Two electrons on a sphere, between two solvable couplings

Two electrons on the surface of a sphere in ℝ³ have H = −½(∇₁² + ∇₂²) + V, with V = 25/r along the chord r, for unit radius. For a radius of 25 bohr the energy is E/625 hartree. E is the lowest level of symmetry ³P°, whose states are functions of r times z₁ − z₂.

Bounds are rounded outwards (lower ones down, upper ones up), and λ's fraction of the way between the solvable couplings is rounded down. Relative errors come from the printed numbers.

Write the state as f(r) times the free state with orbital momenta 0 and 1. On f, H = 1 + K + V, and means ⟨…⟩ have the weight r³ on [0, 2]. Here Krᵏ = ¼k(k + 4) rᵏ − k(k + 2) rᵏ⁻². With V = λ/r and ε = E − 1, f = Σcₖrᵏ needs k(k + 2)cₖ = λcₖ₋₁ + [¼(k − 2)(k + 2) − ε]cₖ₋₂, with c₀ = 1.

To end at degree 5 the series needs ε = 45/4, and then c₁ = (1/3)λ, c₂ = −45/32 + (1/24)λ², c₃ = −(91/288)λ + (1/360)λ³, c₄ = 495/1024 − (95/3456)λ² + (1/8640)λ⁴, c₅ = (7309/107520)λ − (109/86400)λ³ + (1/302400)λ⁵ and c₆ = −2145/65536 + (152231/46448640)λ² − (283/8294400)λ⁴ + (1/14515200)λ⁶. The largest zero of c₆, λ ≈ 19.241067, gives the nodeless ground state f ≈ 1 + 6.414r + 14.02r² + 13.71r³ + 6.170r⁴ + 1.042r⁵.

To end at degree 6 the series needs ε = 15, and then c₁ = (1/3)λ, c₂ = −15/8 + (1/24)λ², c₃ = −(31/72)λ + (1/360)λ³, c₄ = 15/16 − (67/1728)λ² + (1/8640)λ⁴, c₅ = (493/3360)λ − (569/302400)λ³ + (1/302400)λ⁵, c₆ = −35/256 + (25289/2903040)λ² − (407/7257600)λ⁴ + (1/14515200)λ⁶ and c₇ = −(1231/112896)λ + (6539/26127360)λ³ − (71/65318400)λ⁵ + (1/914457600)λ⁷. The largest zero of c₇, λ ≈ 26.042916, gives likewise f ≈ 1 + 8.681r + 26.38r² + 37.85r³ + 27.88r⁴ + 10.20r⁵ + 1.469r⁶.

ε(λ) is concave, being a minimum of linear functions, and λ = 25 lies at least 0.84667 of the way from 19.241067 to 26.042916, so ε ≥ 45/4 + 0.84667 × 15/4 ≥ 14.4250. The two exact states, used as trial states, give the tangents 45/4 + 5.758933 × 0.5552524 ≤ 14.44767 and 15 − 1.042916 × 0.5479079 ≤ 14.42858, whose slopes are their means of 1/r.

At λ = 25 itself, take ε = 14.39, the best from a scan, and stop at degree 6, working with exact coefficients and rounding only for display:
f ≈ 1 + (25/3)r + 24.243r² + 33.105r³ + 22.979r⁴ + 7.7684r⁵ + 0.98699r⁶
(K + V − 14.39)f ≈ 0.2818r⁵ + 0.6021r⁶.
Both are positive, so Barta gives ε ≥ 14.39.
With 15.19 and degree 5:
f ≈ 1 + (25/3)r + 24.143r² + 32.49375r³ + 21.585r⁴ + 6.1897r⁵
(K + V − 15.19)f ≈ −0.4546r⁴ − 24.39r⁵.
Their signs differ everywhere, so the mean energy is lower and ε ≤ 15.19.

⟨Krᵏ⟩ = 0 and ⟨r⟩ = 8/5 give ⟨r²⟩ = 8/3, ⟨r³⟩ = 32/7, ⟨r⁴⟩ = 8, ⟨r⁵⟩ = 128/9, ⟨r⁶⟩ = 128/5, ⟨r⁷⟩ = 512/11 and ⟨r⁸⟩ = 256/3, and so on. So Barta's unrounded f has ⟨f²⟩ ≈ 389400, mean 14.39 + 0.03809858 and variance 3.73×10⁻⁵. The series ends at degree 7 with one change of sign at λ ≈ 22.50, where the second level is therefore at least 77/4, and it rises with λ, so Temple subtracts 3.73×10⁻⁵/(77/4 − 14.42809858).

Against the estimate ε ≈ 14.42809279 from 14 powers:
method | ε | relative error
chord | ≥ 14.4250 | 0.021%
series of degree 6 | ≥ 14.39 | 0.26%
Temple | ≥ 14.4280908 | 1.4×10⁻⁵%
better tangent | ≤ 14.42858 | 0.0034%
series of degree 5 | ≤ 15.19 | 5.3%
mean of Barta's f | ≤ 14.4280986 | 4.0×10⁻⁵%
Hence 15.4280908 ≤ E ≤ 15.4280986.